Both bounds from the moments of r₁₂: a two-electron ion of nuclear charge 6 in five dimensions

In the 5D continuum, two particles around a fixed centre have, in scaled units of 36 hartrees,
H = p₁²/2 + p₂²/2 − 1/r₁ − 1/r₂ + V, with V = 1/(6r₁₂).
Bound the lowest energy E.

Final and intermediate bounds are rounded outwards (lower ones down, upper ones up), with their terms rounded in the safe direction and Δ down. Gaps come from the printed bounds.

1. The bare state. Without V the ground state is φ = exp(−r₁/2 − r₂/2), at −1/4, and the next level is 5/72 higher. That alone gives E ≥ −0.25. Convolving the two clouds gives u = r₁₂ the moments ⟨uᵏ⟩ = 2ᵏΓ(5/2 + k/2)Γ(6 + k/2)/(120Γ(5/2)), so
⟨1/u⟩ = 21/128, ⟨u⟩ = 231/32, ⟨u²⟩ = 60, ⟨u³⟩ = 9009/16, ⟨u⁴⟩ = 5880, ⟨u⁵⟩ = 135135/2.

2. Lower bounds. For any f(u), write ⟨f⟩φ as fφ plus a part orthogonal to φ. A state's overlap with the first is limited by its ⟨V⟩, and with the second by its excitation energy, through Cauchy–Schwarz. So E ≥ −1/4 + Δ whenever 0 < Δ < 5/72 and ⟨f⟩²/Δ ≥ ⟨f²/V⟩ + Var f/(5/72 − Δ).
f = 1 is Bazley's choice: ⟨1/V⟩ ≤ 43.313 allows Δ = 0.02308, so E ≥ −0.22692.
f = 1 − 0.05u: f² = 1 − 0.1u + 0.0025u², ⟨f⟩ ≥ 0.63906, ⟨f²/V⟩ ≤ 15.759 and Var f ≤ 0.01973. As 0.63906²/0.02520 ≥ 15.759 + 0.01973/(5/72 − 0.02520), E ≥ −0.2248.
f = 1 − 0.09u + 0.003u²: f² = 1 − 0.18u + 0.0141u² − 0.00054u³ + 0.000009u⁴, ⟨f⟩ ≥ 0.53031, ⟨f²/V⟩ ≤ 10.746 and Var f ≤ 0.01426. As 0.53031²/0.02540 ≥ 10.746 + 0.01426/(5/72 − 0.02540), E ≥ −0.2246.

3. Upper bounds. The trial state g(u)φ lies ⟨g′² + Vg²⟩/⟨g²⟩ above −1/4.
g = 1: E ≤ −1/4 + 0.027344 ≤ −0.22265.
g = 1 + 0.04u: g² = 1 + 0.08u + 0.0016u² and g′² = 0.0016, so E ≤ −1/4 + (0.0016 + 0.042603)/1.6735 ≤ −0.22358.
A quadratic term would gain less than 0.00005 (uncertified).

4. A local energy, for comparison. With ρ² = r₁² + r₂², ψ = φ·e^(0.0261ρ) has Hψ/ψ = −1/4 − 0.0261²/2 + 0.01305(r₁ + r₂)/ρ − 0.11745/ρ + V. Since ρ ≤ r₁ + r₂ and r₁₂ ≤ √2·ρ, E ≥ −1/4 − 0.0261²/2 + 0.01305 ≥ −0.23730.

Result: −0.2246 ≤ E ≤ −0.22358. Relative to the trial energy's rise above step 1, 0.02642, the gaps are 12.6% (constant f), 4.6% (linear f), 3.9% (quadratic f) and 51.9% (local energy).

Second case. Two particles around a fixed centre have, in scaled units of 100 hartrees,
H = p₁²/2 + p₂²/2 − 1/r₁ − 1/r₂ + V, with V = 1/(10r₁₂).

1. The bare state. As in the last case.

2. Lower bounds. Now E ≥ −1/4 + Δ whenever 0 < Δ < 5/72 and ⟨f⟩²/Δ ≥ ⟨f²/V⟩ + Var f/(5/72 − Δ).
f = 1 is Bazley's choice: ⟨1/V⟩ ≤ 72.188 allows Δ = 0.01385, so E ≥ −0.23615.
f = 1 − 0.055u: f² = 1 − 0.11u + 0.003025u², ⟨f⟩ ≥ 0.60296, ⟨f²/V⟩ ≤ 23.221 and Var f ≤ 0.02387. As 0.60296²/0.01536 ≥ 23.221 + 0.02387/(5/72 − 0.01536), E ≥ −0.23464.
f = 1 − 0.1u + 0.0032u²: f² = 1 − 0.2u + 0.0164u² − 0.00064u³ + 0.00001024u⁴, ⟨f⟩ ≥ 0.47012, ⟨f²/V⟩ ≤ 13.817 and Var f ≤ 0.01909. As 0.47012²/0.01559 ≥ 13.817 + 0.01909/(5/72 − 0.01559), E ≥ −0.23441.

3. Upper bounds. The trial state g(u)φ lies ⟨g′² + Vg²⟩/⟨g²⟩ above −1/4.
g = 1: E ≤ −1/4 + 0.016407 ≤ −0.23359.
g = 1 + 0.02u: g² = 1 + 0.04u + 0.0004u² and g′² = 0.0004, so E ≤ −1/4 + (0.0004 + 0.020695)/1.3127 ≤ −0.23393.
A quadratic term would gain less than 0.00003 (uncertified).

4. A local energy, for comparison. With ρ² = r₁² + r₂², ψ = φ·e^(0.0157ρ) has Hψ/ψ = −1/4 − 0.0157²/2 + 0.00785(r₁ + r₂)/ρ − 0.07065/ρ + V. Since ρ ≤ r₁ + r₂ and r₁₂ ≤ √2·ρ, E ≥ −1/4 − 0.0157²/2 + 0.00785 ≥ −0.24228.

Result: −0.23441 ≤ E ≤ −0.23393. Relative to the trial energy's rise above step 1, 0.01607, the gaps are 13.8% (constant f), 4.4% (linear f), 3.0% (quadratic f) and 52.0% (local energy).

Third case. Two particles around a fixed centre have, in scaled units of 400 hartrees,
H = p₁²/2 + p₂²/2 − 1/r₁ − 1/r₂ + V, with V = 1/(20r₁₂).

1. The bare state. As in the last case.

2. Lower bounds. Now E ≥ −1/4 + Δ whenever 0 < Δ < 5/72 and ⟨f⟩²/Δ ≥ ⟨f²/V⟩ + Var f/(5/72 − Δ).
f = 1 is Bazley's choice: ⟨1/V⟩ ≤ 144.38 allows Δ = 0.006926, so E ≥ −0.243074.
f = 1 − 0.06u: f² = 1 − 0.12u + 0.0036u², ⟨f⟩ ≥ 0.56687, ⟨f²/V⟩ ≤ 40.916 and Var f ≤ 0.02841. As 0.56687²/0.007766 ≥ 40.916 + 0.02841/(5/72 − 0.007766), E ≥ −0.242234.
f = 1 − 0.11u + 0.0037u²: f² = 1 − 0.22u + 0.0195u² − 0.000814u³ + 0.00001369u⁴, ⟨f⟩ ≥ 0.42793, ⟨f²/V⟩ ≤ 22.743 and Var f ≤ 0.02091. As 0.42793²/0.007933 ≥ 22.743 + 0.02091/(5/72 − 0.007933), E ≥ −0.242067.

3. Upper bounds. The trial state g(u)φ lies ⟨g′² + Vg²⟩/⟨g²⟩ above −1/4.
g = 1: E ≤ −1/4 + 0.0082032 ≤ −0.241796.
g = 1 + 0.01u: g² = 1 + 0.02u + 0.0001u² and g′² = 0.0001, so E ≤ −1/4 + (0.0001 + 0.0092393)/1.1503 ≤ −0.241880.
A quadratic term would gain less than 0.00002 (uncertified).

4. A local energy, for comparison. With ρ² = r₁² + r₂², ψ = φ·e^(0.00785ρ) has Hψ/ψ = −1/4 − 0.00785²/2 + 0.003925(r₁ + r₂)/ρ − 0.035325/ρ + V. Since ρ ≤ r₁ + r₂ and r₁₂ ≤ √2·ρ, E ≥ −1/4 − 0.00785²/2 + 0.003925 ≥ −0.246106.

Result: −0.242067 ≤ E ≤ −0.241880. Relative to the trial energy's rise above step 1, 0.00812, the gaps are 14.7% (constant f), 4.4% (linear f), 2.3% (quadratic f) and 52.0% (local energy).